The π–π dispersion coefficient between 2H-isoindole and divinylamine

2H-Isoindole, C₈H₇N, has the SMILES c1ccc2c[nH]cc2c1, whose order numbers its heavy atoms. It is held planar, with these (y, z) in Å and their images under y → −y: C1 (−0.72, −2.09), C3 (1.43, −0.92), C4 (0.73, 0.32), C5 (1.14, 1.65), N6 (0, 2.42). Hydrogens lie on the outer bisectors, with C–H = 1.09 Å and N–H = 1.01 Å. It is described by 10 π electrons (52 more are frozen) in 9 orbitals: π₁² π₂² π₃² π₄² π₅² of Hartree–Fock (RHF) in 6-31G, and the 4 virtual π combinations closest to the STO-3G space.

Divinylamine, C₄H₇N, is the planar all-trans zigzag CH₂–CH–NH–CH–CH₂, numbered 1 to 5 in that order. Its chain bonds lie in the yz plane at ±30° to +y, with the even atoms towards +z, and all its angles are 120°. Its bonds, and their symmetric copies, are C1–C2 = 1.35, C2–N3 = 1.39, C–H = 1.09 and N–H = 1.01 Å. It is described by 6 π electrons (32 more are frozen) in 5 orbitals: π₁² π₂² π₃² of Hartree–Fock (RHF) in cc-pVDZ, and the 2 virtual π combinations closest to the STO-3G space.

Each is in the lowest totally symmetric singlet state of its Coulomb Hamiltonian, whose rounded integrals define a finite-basis problem. Let s and ω be the squared transition dipoles along an axis i and the excitation energies of 2H-isoindole, s′ and ω′ those of divinylamine along j, and X_ij = Σss′/(ω + ω′). Bound the dispersion energy −C₆/R⁶ in atomic units from moments of the two spectra. Bounds are rounded outwards. Widths are taken from the printed bounds; other table entries, intermediate steps and diagnostics use unrounded values.

As exceptions, the intervals for C₆, the geometric mean and Tang's rule come from other printed intervals.

In each energy, 1/(ω + ω′) has derivatives of alternating sign. So Gauss's rule from k Lanczos steps (a₁ is the mean ω, b₁ its spread) bounds X from below, and Radau's, with one more line at the gap Δ, from above. The ground states and gaps come from untimed diagonalizations, and are then verified. Each row gives a spectrum's main excitation, its moments, and both rules as strengths at energies (π orbitals give no dipole along x):
spectrum | largest part | Δ | Σs | a₁ | b₁ | Radau, k = 1 | a₂ | Gauss, k = 2
2H-isoindole, z | 45% π₄ → π₆ | 0.237 | 8.984 | 0.3916 | 0.0825 | 1.992 at 0.2370, 6.991 at 0.4356 | 0.7384 | 8.548 at 0.3729, 0.436 at 0.7570
2H-isoindole, y | 37% π₅ → π₆ | 0.278 | 5.667 | 0.4268 | 0.110 | 1.998 at 0.2780, 3.670 at 0.5078 | 0.6069 | 4.631 at 0.3749, 1.036 at 0.6588
divinylamine, y | 84% π₃ → π₄ | 0.364 | 5.263 | 0.3757 | 0.0514 | 5.002 at 0.3640, 0.261 at 0.6006 | 0.7257 | 5.157 at 0.3684, 0.107 at 0.7331
divinylamine, z | 44% π₁ → π₅ | 0.380 | 1.186 | 0.5531 | 0.0927 | 0.264 at 0.3800, 0.921 at 0.6027 | 0.7352 | 1.008 at 0.5142, 0.177 at 0.7741

The gaps alone give X_zy ≤ 8.984×5.263/(0.237 + 0.364) ≈ 78.7, and the means give X_zy ≥ 8.984×5.263/(0.3916 + 0.3757) ≈ 61.6. The two-line Radau spectra give X_zy ≤ 1.992×5.002/0.6010 + 1.992×0.261/0.8376 + 6.991×5.002/0.7996 + 6.991×0.261/1.0362 < 62.8, and the Gauss ones X_zy ≥ 8.548×5.157/0.7413 + 8.548×0.107/1.1060 + 0.436×5.157/1.1254 + 0.436×0.107/1.4901 ≈ 62.3. Averaged over orientations, C₆ = ⅔(X_zy + X_zz + X_yy + X_yz).
k | Lanczos ms | X_zy | X_zz | X_yy | X_yz | C₆ | width/middle
1 | 15 | [61.6, 62.8] | [11.27, 11.52] | [37.17, 38.09] | [6.85, 7.04] | [77.9, 79.7] | 2.3%
2 | 28 | [62.313, 62.374] | [11.435, 11.447] | [37.860, 37.937] | [6.987, 6.999] | [79.06, 79.18] | 0.15%
3 | 43 | [62.3510, 62.3564] | [11.4424, 11.4433] | [37.9220, 37.9281] | [6.99564, 6.99630] | [79.1406, 79.1494] | 0.011%

From k = 2, taking only 2H-isoindole to k = 3 closes 74% of the unrounded width, and taking only divinylamine there closes 17%.

At a fixed orientation, the pair of axes along the separation (listed first) counts four times and each transverse pair once. For example:
axes of 2H-isoindole | parallel axes of divinylamine | C₆ | k = 3
x, y, z | x, y, z | X_yy + X_zz | [49.3644, 49.3714]
x, y, z | x, z, y | X_yz + X_zy | [69.3466, 69.3527]
x, y, z | z, x, y | X_zy | [62.3510, 62.3564]
x, y, z | y, x, z | X_zz | [11.4424, 11.4433]
z, x, y | x, y, z | X_yz | [6.99564, 6.99630]
z, x, y | x, z, y | X_yy | [37.9220, 37.9281]
z, x, y | z, x, y | X_yy + 4X_zz | [83.6916, 83.7013]

With up to 14 steps, the like pairs' coefficients are C in [180.73, 180.74] (2H-isoindole) and C′ in [34.661, 34.662] (divinylamine). Their geometric mean, [79.147, 79.151], is an upper bound by Cauchy–Schwarz. With the mean polarizabilities α in [25.139, 25.140] and α′ in [10.904, 10.905], Tang's rule 2CC′/(Cα′/α + C′α/α′) gives [79.143, 79.147], which overlaps the enclosure.